Twelve s and d bosons between the U(5), O(6) and SU(3) limits: the lowest L = 8 level

In the interacting boson model of a nucleus, twelve bosons occupy one s and five d states. With n_d the number of d bosons, d̃_m = (−1)^m d_(−m) and T_k = [d† × d̃] coupled to rank k,
H = 9 n_d − Q·Q, Q = d†s + s†d̃ − 0.2 (√7/2) T₂,
in units of the quadrupole strength. Bound E, the lowest energy with angular momentum L = 8.

After allowing for any numerical error, bounds are rounded outwards (lower ones down, upper ones up), and gaps come from the printed numbers. In the pair matrices, diagonal elements are rounded down, and the others away from zero.

Q = 0.8 Q′ + 0.2 Q″ mixes generators of O(6) and SU(3), so Q·Q = 0.8 Q′·Q′ + 0.2 Q″·Q″ − 0.28 T₂·T₂. In the labels σ of O(6) and τ of O(5), Q′·Q′ = σ(σ + 4) − τ(τ + 3), while Q″·Q″ = C/2 − 3L(L + 1)/8 with the SU(3) Casimir C = λ² + μ² + λμ + 3λ + 3μ, and T₂·T₂ = [4n_d(n_d + 5) − 4τ(τ + 3) + L(L + 1)]/14. So at L = 8, H = f − 0.8 σ(σ + 4) − 0.1 C, with f = 9.4 n_d + 0.08 n_d² + 0.72 τ(τ + 3) + 6.84, and E is at least the sum of the parts' minima. This L allows τ = 4, 5, 6, 7, 8, … with n_d = τ, τ + 2, …, and f is least at n_d = 4, τ = 4. With σ ≤ 12 and C ≤ 24·27 (at λ = 24, μ = 0), E ≥ 65.88 − 153.6 − 64.8 ≥ −152.52. The first two parts both conserve τ, and together are tridiagonal in n_d, since σ(σ + 4) = 12·16 − P†P with P = d̃·d̃ − s². At τ = 4 the diagonal is (−42.92, −22.52, 11.32, 58.6, 119.32) and the off-diagonal −0.8·(√1456, √1800, √1224, √304), with no eigenvalue below −70.93. Next, τ = 5 has none below −56.52, τ = 6 none below −39.81 and τ = 7 none below −20.85, nor do the remaining τ. So E ≥ −70.93 − 64.8 ≥ −135.73.

H is also a sum over 66 pairs, once one-body terms are shared among 11 partners. On the pair states (s², d²) of spin 0, (sd, d²) of spin 2 and d² of spin 4, the pair Hamiltonian, rounded so that its lowest eigenvalues can only fall, is [−0.9091, −4.4722; −4.4722, 1.3018], [−1.7337, 0.7484; 0.7484, 1.4718] and 1.4018, with lowest eigenvalues ≥ −4.4105, −1.8999 and 1.4018. So E ≥ 66·(−4.4105) ≥ −291.10. Fixing ⟨L·L⟩ = 72 gives −162.98. That optimum is no state, since its unrounded moments give ⟨|d†s − s†d̃|²⟩ ≈ −123 and ⟨T₃·T₃⟩ ≈ −14.

Squares of one-body operators can't be negative, so they can be subtracted from H first, as can any multiple of L·L − 72, which vanishes in this sector. The best choice, rounded, is O₁†·O₁ + 0.67 T₃·T₃ + 0.393 (L·L − 72), with O₁ = −0.32 d†s + 0.44 s†d̃ + 0.03 (√7/2) T₂. The pair matrices become [−0.5735, −3.8425; −3.8425, 7.6846], [−1.9649, 0.7416; 0.7416, 2.5524] and −2.0832, with lowest eigenvalues ≥ −2.0849, −2.0836 and −2.0832. So E ≥ 66·(−2.0849) ≥ −137.61. Unrounded, the bound is −137.54. Reoptimized, it falls to −141.30 without the squares of rank 2 and −137.96 without T₃·T₃, while any other one kind can be left out to these digits.

The lowest L = 8 states of the three symmetry limits, and diagonalization (186 states), give upper bounds. The relaxations' moments are uncertified.
source | bound on E | ⟨n_d⟩ | ⟨n_d²⟩ | ⟨Q·Q⟩
U(5) vibrator | ≤ −72.51 | 4.00 | 16.00 | 108.52
O(6) γ-soft rotor | ≤ −109.83 | 6.15 | 40.23 | 165.22
SU(3) rotor | ≤ −89.13 | 8.17 | 69.18 | 162.70
diagonalization | ≤ −120.64 | 5.79 | 35.60 | 172.76
with squares (40 ms) | ≥ −137.54 | 5.21 | 36.63 | 184.40
pairs and L·L (30 ms) | ≥ −162.98 | 4.86 | 58.36 | 206.74
So −135.73 ≤ E ≤ −120.64, with the lower bound from the tridiagonal matrices. Relative to the quadrupole energy 172.76, the gaps are 18% for the separate Casimirs, 8.7% for the tridiagonal bound, 25% for pairs with ⟨L·L⟩ fixed and 9.8% with squares. Those last two fix only the mean of L·L, and mixing 3/25 of the true L = 24 level into the L = 0 one meets that at the energy (3/25)·92.52 + (22/25)·(−158.49) ≈ −128.37, which no positivity condition could exclude.

Two lower bounds and the upper bound, for even L up to 8:
L | tridiagonal | with squares | E ≤
0 | −176.64 | −163.60 | −158.49
2 | −171.16 | −161.54 | −154.49
4 | −162.49 | −156.66 | −146.52
6 | −150.67 | −148.82 | −135.12
8 | −135.73 | −137.54 | −120.64
E(2) − E(0) lies between −3.05 and 9.11, so these bounds don't order the two.